Delsarte–Yudin bounds for 6 particles on the sphere S² with the flat-topped repulsion exp(−(r/1.5)⁴)

N = 6 classical particles lie on the unit sphere in ℝ³, and r is the chord between two. The energy E sums exp(−(r/1.5)⁴) over all 15 pairs, and E₀ is its minimum. Particles may coincide.

Bounds are rounded outwards (lower ones down, upper ones up). Gaps and the slack on the trial come from the printed bounds, and shares of the slack are rounded so that they add up.

Write exp(−(r/1.5)⁴) as f(t), with t = x·y = 1 − r²/2. The zonal polynomials of S² are P₁ = t, P₂ = (3t² − 1)/2, P₃ = (5t³ − 3t)/2, P₄ = (35t⁴ − 30t² + 3)/8, P₅ = (63t⁵ − 70t³ + 15t)/8, … By the addition theorem, each structure factor S_k = 1 + (1/3) Σ_pairs P_k(t) is a sum of squares. For h = Σ c_k P_k,
E = 18 c₀ − 3 h(1) + Σ_pairs (f − h) + 3 Σ_(k≥1) c_k S_k,
so E₀ ≥ 18 c₀ − 3 h(1) if h ≤ f and c₁, c₂, … ≥ 0. Numerically f = 0.493 + 0.569 P₁ + 0.0544 P₂ − 0.0940 P₃ − 0.0284 P₄ + 0.00405 P₅ + 0.00281 P₆ + … The negative P₃ term rules out h = f.

Linear programs find h, and interval arithmetic proves h ≤ f. The dual optimum (uncertified) gives a particle w partners at each contact point t, and its first negative S_k shows the least degree worth trying next.
degree | t (w) with w ≥ 0.01 | f(t) | lower bound | next S_k ≤ −0.002 (k ≤ 30) | seconds
1 | −0.261 (4.8), 1 (0.24) | 0.285, 1 | 4.789 | S₂ = −0.65 | 0.01
2 | −0.333 (4.5), 1 (0.5) | 0.246, 1 | 4.813 | – | 0.03

The best of 300 descents puts the particles on 4 sites, to within r = 0.02: 2 sites holding 2 and 2 sites holding 1. Pairs of sites lie at t = −0.538 (×1), −0.336 (×4), −0.021 (×1). Its S_k start 0.046, 0.53, 3.3, 1.4, 0.77, 2.5. Its verified energy gives 4.813 ≤ E₀ ≤ 5.008. Random positions average 7.388, so the correlation energy (the amount that the upper bound saves) is 2.380. Relative to the correlation energy, the gap is 9.2% at degree 1 and 8.2% at 2.

A short certificate is exactly
h = 0.4326 + 0.567 P₁,
with h ≤ f proved on 9 subintervals. It has h(1) = 0.9996 against f(1) = 1, so E₀ ≥ 4.788. Its slack on the trial is 0.220. From unrounded values, S₁ supplies 35.4% of that. The table shares out the rest, assigning the trial's pairs to the nearest local minimum of f − h.
t | P₁ | f | h | pairs | share of slack
−0.261 | −0.261 | 0.2847 | 0.2846 | 13 | 64.2%
1 | 1 | 1.0000 | 0.9996 | 2 | 0.4%

The same h gives E₀ ≥ 0.2163N² − 0.4998N for every N.
N | lower | trial's sites × occupancy | upper
4 | 1.4616 | 4×1 | 1.4727
5 | 2.908 | 1×2 + 3×1 | 3.108
6 | 4.788 | 2×2 + 2×1 | 5.008
7 | 7.100 | 3×2 + 1×1 | 7.251
8 | 9.8448 | 4×2 | 9.8908

Must particles come close? If all pairs have r ≥ r₀, h ≤ f is only needed there, and degree 30 gives E ≥ 4.900 for r₀ = 0.3, E ≥ 4.957 for r₀ = 0.4 and E ≥ 5.016 for r₀ = 0.5. The last exceeds the upper bound, so every ground state has a pair with r < 0.5.